Bounds on the spread of a π₁ hole in 4-chloropyridine

4-Chloropyridine, C₅H₄ClN, is the planar ring N–CH–CH–C(Cl)–CH–CH, numbered 1 to 6 in that order, with Cl7 on C4. The ring atoms lie on a circle in the yz plane, with z pointing from its centre to N1 and numbers increasing from +z towards +y, and outside bonds are radial. Its bonds, and their symmetric copies, are N1–C2 = 1.33, C2–C3 = 1.40, C3–C4 = 1.40, C4–Cl7 = 1.74 and C–H = 1.09 Å. Ĥ is the Coulomb Hamiltonian of 8 π electrons (50 more are frozen) in 7 orbitals: π₁² π₂² π₃² π₄² of Hartree–Fock (RHF) in cc-pVDZ, and the 3 virtual π combinations closest to the STO-3G space. Its rounded integrals define a finite-basis problem, not the continuum one. Energies are in eV, with totals counted from E(RHF) = −705.631 Eh. The Fock levels are π₁ −15.43 (20% on C4), π₂ −13.58 (61% on Cl7), π₃ −10.14 (25% on C4), π₄ −9.80 (26% each on C3 and C5), π₅ 5.27 (35% on C4), π₆ 5.74 (26% each on C2 and C6) and π₇ 11.69. Percentages are uncertified weights of orbitals on atoms and, below, of vectors in excitations i → a of the RHF determinant (only the largest are listed).

ψ is the lowest of 260 ¹A₁ states (in C₂v). An electron is suddenly removed from π₁. Bound the probability F(t) that the ion is left less than t above ψ, from k Lanczos steps on the normalized hole state. Their diagonal and off-diagonal elements a_k and b_k are fixed by its first 2k energy moments (ψ comes from an untimed, verified diagonalization). Bounds are rounded outwards. Widths are taken from the printed bounds; other table entries, intermediate steps and diagnostics use unrounded values.

The π₁ spin orbital has occupation 0.9852, and its hole spreads over 404 ²B₁ states with mean a₁ = 15.735, against Koopmans' 15.43. The variance, b₁² = 2.969², is 29% π₂ π₃ → π₅, 22% π₃ π₄ → π₆ and 17% π₄² → π₅. By Cantelli, F(12) ≤ 2.969²/(2.969² + 3.735²) ≈ 0.388 and F(24) ≥ 8.265²/(2.969² + 8.265²) ≈ 0.885.

With a₂ = 22.183 and b₂ = 6.140, the orthonormal polynomials at t = 18 are p₁ = 2.265/2.969 = 0.7629 and p₂ = (−4.183×0.7629 − 2.969)/6.140 = −1.0033. So a line at 18 can hold at most 1/(1 + 0.7629² + 1.0033²) ≈ 0.387. It does so when the Lanczos matrix is extended to 3×3 with the diagonal element 18 − 6.140×0.7629/(−1.0033) ≈ 22.7, which gives the rounded weights 0.5884 at 13.7, 0.3864 at 18 and 0.0252 at 28.9. By the Chebyshev–Markov–Stieltjes inequalities, its weight below t, without and with that line, encloses the true one: F(18) is in [0.588, 0.975]. No gap is needed.

The chain goes on with (a, b) = (31.4, 7.5), (35.2, 12.8), …, and 32 steps take 7 ms. The table bounds F(t), and its last row the most that any cell of a fine partition of the energy axis can hold:
t | k = 1 | k = 2 | k = 4 | k = 8 | k = 16 | k = 32
12 | [0, 0.388] | [0, 0.195] | [0, 0.028] | [0, 0.006] | [0, 0.003] | [0, 0.001]
14 | [0, 0.746] | [0, 0.701] | [0, 0.668] | [0, 0.655] | [0.007, 0.523] | [0.032, 0.034]
15 | [0, 0.943] | [0.008, 0.920] | [0.358, 0.803] | [0.512, 0.767] | [0.667, 0.741] | [0.732, 0.733]
16 | [0.007, 1] | [0.202, 0.951] | [0.590, 0.825] | [0.645, 0.791] | [0.717, 0.746] | [0.732, 0.733]
17 | [0.153, 1] | [0.435, 0.965] | [0.662, 0.855] | [0.687, 0.822] | [0.726, 0.759] | [0.733, 0.734]
18 | [0.367, 1] | [0.588, 0.975] | [0.696, 0.901] | [0.712, 0.869] | [0.730, 0.808] | [0.733, 0.735]
20 | [0.673, 1] | [0.744, 0.992] | [0.750, 0.989] | [0.771, 0.980] | [0.825, 0.959] | [0.877, 0.893]
24 | [0.885, 1] | [0.887, 1] | [0.946, 0.997] | [0.958, 0.995] | [0.970, 0.992] | [0.977, 0.982]
any one line | ≤ 1 | ≤ 0.92 | ≤ 0.77 | ≤ 0.73 | ≤ 0.71 | ≤ 0.70

Diagonalization (uncertified) finds the main lines 0.033 at 12.96 (78% π₂ hole), 0.70 at 14.19 (66% π₁ hole), 0.14 at 18.59 (20% π₃ π₄ → π₆) and 0.073 at 20.94 (34% π₂ π₃ → π₅). By k = 32, at least 30% of the π₁ hole is provably outside its strongest line.

For each hole, the same bounds on F at a window's two ends bound the weight in it:
hole | occupation | a₁ | b₁ | k | heaviest Ritz line | window | weight in it
π₁ | 0.985 | 15.74 | 2.97 | 32 | 0.700 at 14.19 | 12 to 16 | [0.732, 0.733]
π₂ | 0.989 | 13.77 | 2.72 | 32 | 0.832 at 12.96 | 11 to 15 | [0.922, 0.923]
π₃ | 0.966 | 10.78 | 3.10 | 32 | 0.942 at 10.06 | 8 to 12 | [0.941, 0.942]
π₄ | 0.960 | 10.57 | 2.83 | 32 | 0.948 at 9.94 | 8 to 12 | [0.947, 0.948]